Order of two Bloch levels at M in a hexagonal lattice with space group P6₃/mmc

A particle in the infinite continuum has H = −∇² + V, with

V = −0.4 C₁ + 0.4 C₂ − 0.3 C₃
C₁ = cos x + cos y + cos(x − y)
C₂ = [sin x − sin y − sin(x − y)] sin z
C₃ = [cos x + cos y + cos(x − y)] cos 2z

The coordinates are the phases bᵢ·r of the cell's reciprocal basis, so ∇² = ∂x² + ∂x∂y + ∂y² + 0.5∂z², with energies in units of ħ²b₁²/2m. Reciprocal vectors G = (h, j, l) have integer entries, and |G|² = h² + hj + j² + 0.5l².

At Bloch vector k = (1/2, 0, 0), sector A is even under (x, y, z) → (−x, −x + y, z + π), (x, x − y, z) and (x, y, −z + π). Sector B is even under (x, y, −z + π) and (x, x − y, z), and odd under (−x, −x + y, z + π). Bound their lowest levels, E_A and E_B, and Δ = E_B − E_A.

Bounds are rounded outwards (lower ones down, upper ones up), and each term in a sum's upper bound is rounded up. Percentages and bounds on Δ come from the printed numbers.

Term by term V ≥ −(0.4×3 + 0.4×3 + 0.3×3) = −3.3, and subdividing the cell proves V ≥ v = −2.11.

Sector A has symmetrized waves of kinetic energy 0.25, 0.75, 0.75, …, of which eleven are needed.

function | kinetic energy t | mean square
f₁ = cos(x/2) | 0.25 | 1/2
f₂ = sin(x/2) sin z | 0.75 | 1/4
f₃ = cos(x/2 − y) | 0.75 | 1/2
f₄ = cos(3x/2 − y) + cos(x/2 + y) | 1.75 | 1
f₅ = cos(3x/2) | 2.25 | 1/2
f₆ = sin(3x/2 − y) sin z + sin(x/2 + y) sin z | 2.25 | 1/2
f₇ = cos(x/2) cos 2z | 2.25 | 1/4
f₈ = sin(3x/2) sin z | 2.75 | 1/4
f₉ = cos(x/2 − y) cos 2z | 2.75 | 1/4
f₁₀ = cos(3x/2 − y) cos 2z + cos(x/2 + y) cos 2z | 3.75 | 1/2
f₁₁ = cos(3x/2) cos 2z | 4.25 | 1/4

C₁f₁ = (1/2) f₁ + f₃ + (1/2) f₄ + (1/2) f₅
C₂f₁ = (1/2) f₂ − (1/2) f₆ + (1/2) f₈
C₃f₁ = (1/2) f₇ + f₉ + (1/2) f₁₀ + (1/2) f₁₁
Vf₁ = −0.2 f₁ + 0.2 f₂ − 0.4 f₃ − 0.2 f₄ − 0.2 f₅ − 0.2 f₆ − 0.15 f₇ + 0.2 f₈ − 0.3 f₉ − 0.15 f₁₀ − 0.15 f₁₁

So f₁ has energy θ = 0.25 − 0.2 = 0.05, and squared couplings (after normalization) w₂ = 0.2²/2 = 0.02, w₃ = 0.4² = 0.16, w₄ = 0.2²×2 = 0.08, w₅ = 0.2² = 0.04, w₆ = 0.2² = 0.04, w₇ = 0.15²/2 = 0.01125, w₈ = 0.2²/2 = 0.02, w₉ = 0.3²/2 = 0.045, w₁₀ = 0.15² = 0.0225 and w₁₁ = 0.15²/2 = 0.01125. Orthogonal to f₁, H ≥ t + v ≥ 0.75 − 2.11 = −1.36. By the Schur complement, any E below −1.36 with Σ w/(t + v − E) ≤ θ − E is a lower bound. At E = −1.5 the sum is 0.18/0.14 + 0.08/1.14 + 0.09125/1.64 + 0.065/2.14 + 0.0225/3.14 + 0.01125/3.64 ≤ 1.286 + 0.071 + 0.056 + 0.031 + 0.008 + 0.004 = 1.456, and θ − E = 1.55, so E_A ≥ −1.5. Temple's inequality gives nothing from f₁, since −1.36, the bound on the sector's second level, doesn't exceed θ. V averages 0 in f₃, so f₁ + u f₃ has energy (0.05 − 0.8 u + 0.75 u²)/(1 + u²), and u = 0.45 gives E_A ≤ −0.13.

Sector B starts at t = 0.25, 0.75, 1.25, …, of which ten are needed.

function | t | mean square
g₁ = sin(x/2) | 0.25 | 1/2
g₂ = cos(x/2) sin z | 0.75 | 1/4
g₃ = cos(x/2 − y) sin z | 1.25 | 1/4
g₄ = sin(3x/2 − y) + sin(x/2 + y) | 1.75 | 1
g₅ = sin(3x/2) | 2.25 | 1/2
g₆ = cos(3x/2 − y) sin z + cos(x/2 + y) sin z | 2.25 | 1/2
g₇ = sin(x/2) cos 2z | 2.25 | 1/4
g₈ = cos(3x/2) sin z | 2.75 | 1/4
g₉ = sin(3x/2 − y) cos 2z + sin(x/2 + y) cos 2z | 3.75 | 1/2
g₁₀ = sin(3x/2) cos 2z | 4.25 | 1/4

C₁g₁ = −(1/2) g₁ + (1/2) g₄ + (1/2) g₅
C₂g₁ = (1/2) g₂ − g₃ + (1/2) g₆ − (1/2) g₈
C₃g₁ = −(1/2) g₇ + (1/2) g₉ + (1/2) g₁₀
Vg₁ = 0.2 g₁ + 0.2 g₂ − 0.4 g₃ − 0.2 g₄ − 0.2 g₅ + 0.2 g₆ + 0.15 g₇ − 0.2 g₈ − 0.15 g₉ − 0.15 g₁₀

Here θ = 0.25 + 0.2 = 0.45, and w₂ = 0.2²/2 = 0.02, w₃ = 0.4²/2 = 0.08, w₄ = 0.2²×2 = 0.08, w₅ = 0.2² = 0.04, w₆ = 0.2² = 0.04, w₇ = 0.15²/2 = 0.01125, w₈ = 0.2²/2 = 0.02, w₉ = 0.15² = 0.0225 and w₁₀ = 0.15²/2 = 0.01125. E must stay below 0.75 − 2.11 = −1.36. At E = −1.38 the sum is 0.02/0.02 + 0.08/0.52 + 0.08/1.02 + 0.09125/1.52 + 0.02/2.02 + 0.0225/3.02 + 0.01125/3.52 ≤ 1.000 + 0.154 + 0.079 + 0.061 + 0.010 + 0.008 + 0.004 = 1.316, and θ − E = 1.83, so E_B ≥ −1.38. Temple fails, as −1.36 ≤ θ. V averages 0 in g₃, so g₁ + u g₃ has energy (0.45 − 0.4 u + 0.625 u²)/(1 + 0.5 u²), and u = 0.45 gives E_B ≤ 0.37.

So far −1.25 ≤ Δ ≤ 1.87, which leaves the order open. Now let P project on a sector's n functions of least kinetic energy, listed above or not. Ritz's upper bound ignores the rest. Schur's lower bound keeps the couplings to them, but lowers V to −2.11 among them. Aronszajn's lowers W = V + 2.11 ≥ 0 to WP(PWP)⁻¹PW, and also bounds the second level, which Temple's inequality needs.

sector | n | Ritz (upper) | Schur | Aronszajn | Temple | (upper − best lower)/splitting | time
A | 1 | 0.05 | −1.50 | −1.40 | no bound | 261% | 5 ms
A | 3 | −0.13 | −0.72 | −0.63 | −18.46 | 90% | 5 ms
A | 7 | −0.24 | −0.39 | −0.37 | −0.58 | 23% | 5 ms
A | 18 | −0.3138 | −0.3161 | −0.3160 | −0.3294 | 0.40% | 6 ms
A | 40 | −0.31549 | −0.31563 | −0.31562 | −0.31696 | 0.023% | 9 ms
A | 94 | −0.31560059 | −0.31560084 | −0.31560083 | −0.31560614 | 4.3×10⁻⁵% | 20 ms
B | 1 | 0.45 | −1.38 | −1.37 | no bound | 328% | 5 ms
B | 3 | 0.35 | −0.49 | −0.43 | no bound | 141% | 5 ms
B | 7 | 0.263 | 0.207 | 0.210 | −0.296 | 9.6% | 5 ms
B | 18 | 0.2407 | 0.2387 | 0.2388 | 0.2028 | 0.34% | 6 ms
B | 40 | 0.239327 | 0.239296 | 0.239297 | 0.238037 | 0.0054% | 9 ms
B | 91 | 0.23930076 | 0.23930071 | 0.23930071 | 0.23929780 | 9.0×10⁻⁶% | 20 ms

Hence 0.55490130 ≤ Δ ≤ 0.55490159, and A is lower. Among all the levels at this k (uncertified), E_A is band 1 and E_B is band 3.

First-order perturbation theory gives Δ = 0.4. Second order gives 0.05 − 0.18/0.5 − 0.08/1.5 − 0.09125/2 − 0.065/2.5 − 0.0225/3.5 − 0.01125/4 ≈ −0.444 for A, which is provably too low, by about 23% of |Δ|. For B it gives 0.45 − 0.02/0.5 − 0.08/1 − 0.08/1.5 − 0.09125/2 − 0.02/2.5 − 0.0225/3.5 − 0.01125/4 ≈ 0.214, which is provably too low, by about 4.6% of |Δ|.

Against E_A ≈ −0.3156, at n = 7 the Ritz value, −0.2489, is 0.0667 too high and the Schur bound, −0.3900, is 0.0744 too low. The omitted part of the state has mean kinetic energy 3.4 and mean potential −0.7 (uncertified), where the bound assumes −2.11. Giving every omitted function the least of their kinetic energies, 2.75, makes the Schur bound −0.4502, which multiplies its error by 1.8. Using the floor −3.3 instead makes the Schur bound −0.8001, which multiplies its error by 6.5.